The head of the 1 ← 0 band of ⁹Be²⁸Si⁻

For the ⁴Σ⁻ state of ⁹Be²⁸Si⁻, with electron spin ignored, let ρ = r/(2.166 Å) > 0 be the scaled bond length and z = 1 − 1/ρ. At rotational quantum number J, in cm⁻¹,

H_J = 0.5271(−d²/dρ² + J(J + 1)/ρ²) + V, V = 138700z² − 164000z³ − 225000z⁴ − 102000z⁵ + 1800000z⁶.

The constant B = 0.5271 belongs to the reduced mass 6.8164 u. V was fitted to B3LYP/def2-TZVPPD energies from 1.85 to 2.80 Å (rms error 2 cm⁻¹ about its unrounded minimum) and made to keep a single well outside that range; the rounded numbers define H_J.

Its eigenvalues are E(v, J), v = 0, 1, …. The R branch has lines R(J) = E(1, J + 1) − E(0, J). Find a J at which they stop rising and turn back, and prove it. All claims are about this model, not about experiment.

Bounds, including derived ones, are rounded outwards (lower ones down, upper ones up). Widths come from the rounded bounds, not all of which are printed.

An uncertified grid solution has rotational constants B₀ = 0.523703 and B₁ = 0.516797. With m = J + 1 the lines are then near 528.51 + 1.0405m − 0.006906m², highest at J ≈ 74.3. The centrifugal term −4Dm³, with D = 0.5271²/138700 = 2.00×10⁻⁶, moves this to 66.4, and the grid's own lines peak at J = 63. A proof needs opposite signs for

R(63) − R(62) = E(1, 64) − E(1, 63) − E(0, 63) + E(0, 62),
R(64) − R(63) = E(1, 65) − E(1, 64) − E(0, 64) + E(0, 63).

Upper bounds alone decide neither. Sharp lower bounds up to v = 1 need a rough one on v = 2. Sturm's theorem gives V ≥ 71300(z + 0.011)² − 19 on z < 1. This Kratzer potential has the exact levels 71300·1.011²·(1 − g/n²) − 19, with g = 71300/0.5271 = 135268.450 and n = v + ½ + √(g + (J + ½)²). Hence E(2, 62) ≥ 2966.3 (n = 375.561255), E(2, 63) ≥ 3029.1 (n = 375.730090), E(2, 64) ≥ 3092.8 (n = 375.901527) and E(2, 65) ≥ 3157.3 (n = 376.075561).

At J = 64, the 2 functions ρ^(491.8 + k) exp(−480ρ), k = 0, 1, have Ritz values θ = 2412.28, 2911.67, rounded up. The residuals (H − θᵢ)φᵢ of the Ritz vectors have the Gram matrix

G ≈ [196.0, −103.1; −103.1, 727.0].

The distances to 3092.8 are d = 680.5, 181.1. Lehmann's lower bounds are the eigenvalues of the matrix form of Temple's formula,

θᵢδᵢⱼ − Gᵢⱼ/√(dᵢdⱼ) ≈ [2411.99, 0.29; 0.29, 2907.65],

namely E(0, 64) ≥ 2411.98 and E(1, 64) ≥ 2907.65.

The table's first two rows take their upper bounds from ρ^491.8 to ρ^492.8, times exp(−480ρ), and each later row adds one power at either end. Widths of enclosures are relative to 2B = 1.0542, the spacing of lines near the band's origin. Bounds that are not printed are kept to 7 decimals. Lehmann's times leave out optimizing the Kratzer potential and the exponents.

lower bounds | width of E(0, 64) | width of E(1, 64) | R(63) − R(62) | R(64) − R(63) | time
Kratzer | 6430% | 18200% | [−260, 260] | [−259, 260] | 200 ms
Lehmann, 2 functions | 28% | 381% | [−4.4, 4.5] | [−4.5, 4.4] | 20 ms
Lehmann, 4 functions | 0.20% | 355% | [−3.8, 3.8] | [−3.8, 3.8] | 20 ms
Lehmann, 6 functions | 0.034% | 0.84% | [0.008, 0.028] | [−0.011, 0.008] | 30 ms
Lehmann, 8 functions | 0.00010% | 0.097% | [0.0168, 0.0188] | [−0.0028, −0.0005] | 30 ms
Lehmann, 10 functions | 9.5×10⁻⁶% | 0.0016% | [0.017828, 0.017860] | [−0.001556, −0.001520] | 40 ms
Lehmann, 12 functions | 9.5×10⁻⁶% | 3.8×10⁻⁵% | [0.0178442, 0.0178452] | [−0.0015379, −0.0015367] | 50 ms

Both signs are first decided with 8 functions. The last row gives

J | E(0, J) | E(1, J + 1) | R(J)
62 | [2283.2974386, 2283.2974387] | [2847.2140297, 2847.2140301] | [563.9165910, 563.9165915]
63 | [2347.2489821, 2347.2489822] | [2911.1834179, 2911.1834183] | [563.9344357, 563.9344362]
64 | [2412.1489566, 2412.1489567] | [2976.0818550, 2976.0818556] | [563.9328983, 563.9328990]

So the R branch of ⁹Be²⁸Si⁻ turns back at J = 63, about 35.4 cm⁻¹ above the band's origin. The rigid estimate 74.3 is 11 lines too late, and the corrected one, 66.4, is 3 lines too late.

Gaps and ratios use the printed bounds unless stated. Intermediate decimals and uncertified values are each rounded from full precision.